4 spin-polarized fermions with Coulomb and linear forces in 3D

In the 3D continuum (ħ = 1), 4 spin-polarized fermions have H = Σ pᵢ²/2 + Σ (−1/rᵢⱼ + 2rᵢⱼ), with 6 pairs. Bound the lowest energy E at zero total momentum.

Final and intermediate bounds are rounded outwards (lower ones down, upper ones up), with their coefficients rounded in the safe direction. Gaps come from the printed numbers.

1. Hall and Post's identity. At zero total momentum Σ pᵢ² = Σ (pᵢ − pⱼ)²/4, so H is 1/2 of a sum over pairs of h = −∇² − 2/r + 4r. All 6 pairs are odd in r.

2. A Coulomb envelope. Positive powers of r are convex in 1/r, so they lie above their tangents, and −∇² − g/r ≥ −g²/(2ℓ + 2)² at angular momentum ℓ.
Touching at r = 1.1, h ≥ −∇² + 8.8 − 6.84/r ≥ 8.8 − 6.84²/16 = 5.8759 for odd pairs.
So E ≥ 3·5.8759 ≥ 17.627.

3. Local energies. If φu > 0 and Q = r(h − ε)(φu)/φ ≥ 0, then h ≥ ε at that angular momentum, by Barta's inequality. The polynomial u is the series solution of Q = 0, cut off and rounded down.
Odd pairs are lowest at ℓ = 1.
ε = 6.1, φ = r·exp(−2.2r): Q = −ru″ − (4 − 4.4r)u′ + (6.8 − 10.94r + 4r²)u.
Then u = 1 + 1.7r gives Q ≥ 8.1r − 14.6r² + 6.8r³ ≥ 0, as 14.6² ≤ 4·8.1·6.8.
ε = 6.4, φ = r·exp(−2.8r): Q = −ru″ − (4 − 5.6r)u′ + (9.2 − 14.24r + 4r²)u.
Then u = 1 + 2.3r + 1.98r² gives Q ≥ 11.64r² − 19.00r³ + 7.92r⁴ ≥ 0, as 19.00² ≤ 4·11.64·7.92.
ε = 6.56, φ = r·exp(−3.3r): Q = −ru″ − (4 − 6.6r)u′ + (11.2 − 17.45r + 4r²)u.
Then u = 1 + 2.8r + 3.239r² + 1.898r³ gives Q ≥ 0.0076r² + 13.517r³ − 20.165r⁴ + 7.592r⁵ ≥ 0, as 20.165² ≤ 4·13.517·7.592.
ε = 6.64, φ = r·exp(−3.7r): Q = −ru″ − (4 − 7.4r)u′ + (12.8 − 20.33r + 4r²)u.
Then u = 1 + 3.2r + 4.43r² + 3.40r³ + 1.49r⁴ gives Q ≥ 0.01r + 0.012r² + 0.0181r³ + 11.77r⁴ − 16.70r⁵ + 5.96r⁶ ≥ 0, as 16.70² ≤ 4·11.77·5.96.
The first polynomial gives E ≥ 3·6.1 = 18.3, and the last E ≥ 3·6.64 = 19.92.

4. A trial state. Fill the unit oscillator's orbitals, labelled by Cartesian quanta: (0,0,0) (1,0,0) (0,1,0) (0,0,1) for all spins parallel. The pair distribution follows from the form factors ⟨a|e^(ik·r)|b⟩, quoted without e^(−x/2), where x = k²/2. Each mode contributes the Laguerre polynomial Lₙ(y) on the diagonal, and the squared modulus (m!/n!)y^(n−m)[Lₘ^(n−m)(y)]² between m < n quanta, with y half the square of that component of k. The squared form factors between different orbitals average to x/3 for (0,0,0)(1,0,0), (0,0,0)(0,1,0), (0,0,0)(0,0,1); x²/15 for (1,0,0)(0,1,0), (1,0,0)(0,0,1), (0,1,0)(0,0,1).
Averaged over directions, the square of the diagonal form factors' sum is 16 − 8x + x².
Exchange removes the sum of all squared moduli, 4 + x².
Halving the rest, Σ⟨e^(ik·rᵢⱼ)⟩ = (6 − 4x)e^(−x). By Fourier transformation, xʲe^(−x) adds to ⟨rˢ⟩ the Gaussian's value times (−s/2)(1 − s/2)…(j − 1 − s/2).
In Σ⟨1/rᵢⱼ⟩ the powers of x count as 1, 1/2 times √(2/π), which gives (6 − 2)·√(2/π) ≥ 3.1915.
In Σ⟨rᵢⱼ⟩ the powers of x count as 1, −1/2 times 2√(2/π), which gives (6 + 2)·2√(2/π) ≤ 12.767.
No particle can lose a quantum, so the centre of mass is in its ground state, and the relative motion has the oscillator energy 3 + 9/2 = 15/2, half of it kinetic.

5. The upper bound. Stretching that state by t gives ⟨H⟩ ≤ 15/(4t²) − 3.1915/t + 25.534t. At t = 0.6, E ≤ 20.418.

Result: 19.92 ≤ E ≤ 20.418. Relative to the trial state's kinetic energy, (15/4)/0.6² ≈ 10.4, the gaps are 26.8% (Coulomb envelope), 20.4% (first polynomial) and 4.8% (last polynomial). The pair's numerical solution, which guided each ε, would give 20.246 (uncertified).

Second case. 4 spin-polarized fermions have H = Σ pᵢ²/2 + Σ (−1/rᵢⱼ + 5rᵢⱼ), with 6 pairs.

1. Hall and Post's identity. At zero total momentum Σ pᵢ² = Σ (pᵢ − pⱼ)²/4, so H is 1/2 of a sum over pairs of h = −∇² − 2/r + 10r. All 6 pairs are odd in r.

2. A Coulomb envelope.
Touching at r = 0.86, h ≥ −∇² + 17.2 − 9.396/r ≥ 17.2 − 9.396²/16 ≥ 11.682 for odd pairs.
So E ≥ 3·11.682 ≥ 35.04.

3. Local energies.
Odd pairs are lowest at ℓ = 1.
ε = 12.3, φ = r·exp(−3.1r): Q = −ru″ − (4 − 6.2r)u′ + (10.4 − 21.91r + 10r²)u.
Then u = 1 + 2.6r gives Q ≥ 21.25r − 46.97r² + 26r³ ≥ 0, as 46.97² ≤ 4·21.25·26.
ε = 12.7, φ = r·exp(−3.8r): Q = −ru″ − (4 − 7.6r)u′ + (13.2 − 27.14r + 10r²)u.
Then u = 1 + 3.3r + 4.15r² gives Q ≥ 38.29r² − 79.64r³ + 41.5r⁴ ≥ 0, as 79.64² ≤ 4·38.29·41.5.
ε = 12.9, φ = r·exp(−4.3r): Q = −ru″ − (4 − 8.6r)u′ + (15.2 − 31.39r + 10r²)u.
Then u = 1 + 3.8r + 5.90r² + 4.54r³ gives Q ≥ 0.05r + 0.158r² + 38.93r³ − 83.52r⁴ + 45.4r⁵ ≥ 0, as 83.52² ≤ 4·38.93·45.4.
ε = 13.07, φ = r·exp(−5r): Q = −ru″ − (4 − 10r)u′ + (18 − 38.07r + 10r²)u.
Then u = 1 + 4.5r + 8.79r² + 9.59r³ + 6.09r⁴ gives Q ≥ 0.03r + 0.085r² + 0.1647r³ + 76.02r⁴ − 136.0r⁵ + 60.9r⁶ ≥ 0, as 136.0² ≤ 4·76.02·60.9.
The first polynomial gives E ≥ 3·12.3 = 36.9, and the last E ≥ 3·13.07 = 39.21.

4. A trial state. As in the last case.

5. The upper bound. Stretching that state by t gives ⟨H⟩ ≤ 15/(4t²) − 3.1915/t + 63.835t. At t = 0.46, E ≤ 40.15.

Result: 39.21 ≤ E ≤ 40.15. Relative to the trial state's kinetic energy, (15/4)/0.46² ≈ 17.7, the gaps are 28.9% (Coulomb envelope), 18.4% (first polynomial) and 5.3% (last polynomial). The pair's numerical solution would give 39.90 (uncertified).

Third case. 4 spin-polarized fermions have H = Σ pᵢ²/2 + Σ (−1/rᵢⱼ + 12rᵢⱼ), with 6 pairs.

1. Hall and Post's identity. At zero total momentum Σ pᵢ² = Σ (pᵢ − pⱼ)²/4, so H is 1/2 of a sum over pairs of h = −∇² − 2/r + 24r. All 6 pairs are odd in r.

2. A Coulomb envelope.
Touching at r = 0.65, h ≥ −∇² + 31.2 − 12.14/r ≥ 31.2 − 12.14²/16 ≥ 21.988 for odd pairs.
So E ≥ 3·21.988 ≥ 65.96.

3. Local energies.
Odd pairs are lowest at ℓ = 1.
ε = 22.7, φ = r·exp(−4r): Q = −ru″ − (4 − 8r)u′ + (14 − 38.7r + 24r²)u.
Then u = 1 + 3.5r gives Q ≥ 38.3r − 112r² + 84r³ ≥ 0, as 112² ≤ 4·38.3·84.
ε = 23.7, φ = r·exp(−5r): Q = −ru″ − (4 − 10r)u′ + (18 − 48.7r + 24r²)u.
Then u = 1 + 4.5r + 7.7r² gives Q ≥ 0.3r + 97.4r² − 267r³ + 184r⁴ ≥ 0, as 267² ≤ 4·97.4·184.
ε = 24.2, φ = r·exp(−5.7r): Q = −ru″ − (4 − 11.4r)u′ + (20.8 − 56.69r + 24r²)u.
Then u = 1 + 5.2r + 11.0r² + 11.6r³ gives Q ≥ 0.75r + 0.012r² + 139.2r³ − 393.7r⁴ + 278.4r⁵ ≥ 0, as 393.7² ≤ 4·139.2·278.4.
ε = 24.5, φ = r·exp(−6.4r): Q = −ru″ − (4 − 12.8r)u′ + (23.6 − 65.46r + 24r²)u.
Then u = 1 + 5.9r + 14.93r² + 20.68r³ + 15.94r⁴ gives Q ≥ 0.102r² + 0.1222r³ + 196.91r⁴ − 547.12r⁵ + 382.56r⁶ ≥ 0, as 547.12² ≤ 4·196.91·382.56.
The first polynomial gives E ≥ 3·22.7 = 68.1, and the last E ≥ 3·24.5 = 73.5.

4. A trial state. As in the last case.

5. The upper bound. Stretching that state by t gives ⟨H⟩ ≤ 15/(4t²) − 3.1915/t + 153.21t. At t = 0.35, E ≤ 75.12.

Result: 73.5 ≤ E ≤ 75.12. Relative to the trial state's kinetic energy, (15/4)/0.35² ≈ 30.6, the gaps are 29.9% (Coulomb envelope), 22.9% (first polynomial) and 5.3% (last polynomial). The pair's numerical solution would give 74.76 (uncertified).